³⁶Cl in the s1/2–d3/2–f7/2 shell model with a Gaussian force, spin 0

³⁶Cl is modelled as three protons and five neutrons outside an inert ²⁸Si core, in the finite basis of the orbits 1s1/2, 0d3/2 and 0f7/2 at ε = 0, 1.3 and 3.6 MeV. They interact only through the force v exp(−r₁₂²/(0.8 b)²), for oscillator orbitals of length b, with v = −48, −32, 0 and 0 MeV in triplet-even, singlet-even, triplet-odd and singlet-odd states. Bound E, the lowest of the 1,384 levels with spin I = 0 and either parity.

Bounds are rounded outwards (lower ones down, upper ones up). Gaps come from the printed numbers, and each set of other percentages is rounded to sum to 100%, counting any unlisted rest.

Some diagonal elements of the interaction V, in MeV:
d3/2–d3/2, J = 0…3: −1.25, −1.37, −0.33, −1.87
d3/2–f7/2, J = 2…5: −2.58, −1.20, −0.76, −1.77 (T = 0) and −0.02, −0.23, −0.02, −0.98 (T = 1)
f7/2–f7/2, J = 0…7: −1.53, −1.30, −0.52, −0.82, −0.27, −0.81, −0.18, −1.86
Between J = 0 pairs in s1/2, d3/2, f7/2, V ≈ [−1.65, −0.49, −0.64; −0.49, −1.25, −1.21; −0.64, −1.21, −1.53].

Average over all determinants of protons (s1/2)² (d3/2)¹, neutrons (s1/2)² (d3/2)³. Pair counts times means of the unrounded V, isospin 0 then 1, are 3·(−2.470) + 3·(−1.646) for s1/2–s1/2, 4·(−1.562) + 12·(−0.347) for s1/2–d3/2 and 1.875·(−1.722) + 4.125·(−0.484) for d3/2–d3/2. With Σε = 5.2, this centroid, taken without regard to spin, is −22.79.

H is the sum over 28 pairs of V + (ε₁ + ε₂)/7, whose lowest eigenvalues, with their (J, T), are at least −3.128 (1⁺, 0), −2.590 (0⁺, 1), −2.306 (1⁺, 0) and −1.879 (2⁻, 0). So E ≥ 28·(−3.128) ≥ −87.59. By Yang's bound one pair state holds at most 8·22/(2·28) = 22/7 pairs, so filling the multiplets gives E ≥ (66/7)·(−3.128) + (66/7)·(−2.590) + (64/7)·(−2.306) ≥ −75.00.

Minimizing ⟨H⟩ over two-body density matrices that obey necessary conditions gives a lower bound. Coupled to good angular momentum, the matrix has 47 entries, with ⟨I²⟩ = 0 and ⟨T²⟩ ≥ 2. D, Q and G require ⟨O†O⟩ ≥ 0 for O = aa, a†a† and a†a, and T1 and T2 require ⟨O†O + OO†⟩ ≥ 0 for a†a†a† and a†a†a, in blocks labelled by the rank, parity and isospin of O. Where a row's optimum clearly violates a block not yet imposed, one is named. The last row gives up isospin averaging, to fix exactly Z = 3 valence protons.
conditions | blocks, largest size | E ≥ | gap | violated eigenvalue | time
D | 18, 4 | −65.62 | 1278% | G(1⁺, 0): −4.8 | 30 ms
DQ | 36, 4 | −62.45 | 1187% | G(1⁺, 0): −3.0 | 50 ms
DG | 42, 5 | −27.71 | 186% | Q(1⁺, 0): −0.097 | 80 ms
DQG | 60, 5 | −27.56 | 181% | T2(3/2⁺, 1/2): −0.098 | 0.1 s
+T1 | 93, 13 | −27.37 | 176% | T2(3/2⁺, 1/2): −0.074 | 0.3 s
+T2 | 132, 38 | −26.01 | 137% | – | 0.6 s
+sharp Z | 144, 76 | −25.16 | 112% | – | 8 s
From above, diagonalization in the better parity sector (31,408 states, 14 s) gives −21.27. So −25.16 ≤ E ≤ −21.27 MeV, with the lower bound from the +sharp Z row, whose own certificate isn't printed. Gaps to that upper bound are shares of 3.47 MeV, the depth of V's lowest eigenvalue.

In the trial state, the DQG certificate's squares make up its gap of 6.29 MeV (T² 62%, G 33%, D 4%, Q 1%). Of its 24 G blocks, these matter most. Listed, from unrounded values, are the lowest eigenvalue at the DQ optimum, the MeV lost if the block is dropped, its squares' value in the trial state, and the main transitions in its leading square (where that is well determined).
block | eigenvalue | loss | value | transitions
(1⁺, 0) | −2.99 | 1.9 | 0.05 | –
(1⁺, 1) | −0.96 | 1.0 | 1.33 | 48% f7/2→f7/2, 19% s1/2→s1/2, 16% d3/2→s1/2
(3⁻, 0) | −1.04 | 0.92 | 0.24 | 80% f7/2→s1/2, 12% f7/2→d3/2, 4% s1/2→f7/2
(3⁺, 0) | −1.42 | 0.39 | 0.02 | 97% f7/2→f7/2
(2⁻, 0) | −0.64 | 0.21 | 0.02 | 96% f7/2→d3/2
(2⁻, 1) | −0.14 | 0.14 | 0.28 | 94% f7/2→d3/2, 6% d3/2→f7/2
(5⁻, 0) | −0.75 | 0.14 | 0.09 | 88% f7/2→d3/2, 12% d3/2→f7/2
(2⁺, 0) | −2.16 | 0.032 | 0.05 | 88% d3/2→s1/2, 11% s1/2→d3/2

The orbits' occupations (uncertified), and the number of pairs in the fullest J = 0 isotriplet:
optimum | s1/2 | d3/2 | f7/2 | pairs
DQ | 2.85 | 2.29 | 2.85 | 18.76
DQG | 3.47 | 3.71 | 0.81 | 2.78
+T1 | 3.49 | 3.70 | 0.82 | 2.79
+T2 | 3.77 | 3.75 | 0.48 | 2.82
diagonalization | 3.92 | 3.84 | 0.24 | 2.93

The lowest level of each of these spins, with the same H, has these two lower bounds and upper bound:
I | DQG | +T2, proton number fixed exactly | E ≤
0 | −27.56 | −25.16 | −21.27
1 | −27.58 | −25.20 | −23.54
2 | −27.48 | −25.11 | −24.23
3 | −27.30 | −24.94 | −23.66
4 | −27.05 | −24.63 | −21.84
5 | −26.72 | −24.17 | −22.33
6 | −26.25 | −23.55 | −21.10
These figures can't order I = 0, 1, 3 or 4 against I = 2. Above the I = 2 level, I = 5 lies at 0.06 to 2.78 and I = 6 lies at 0.68 to 4.01 MeV.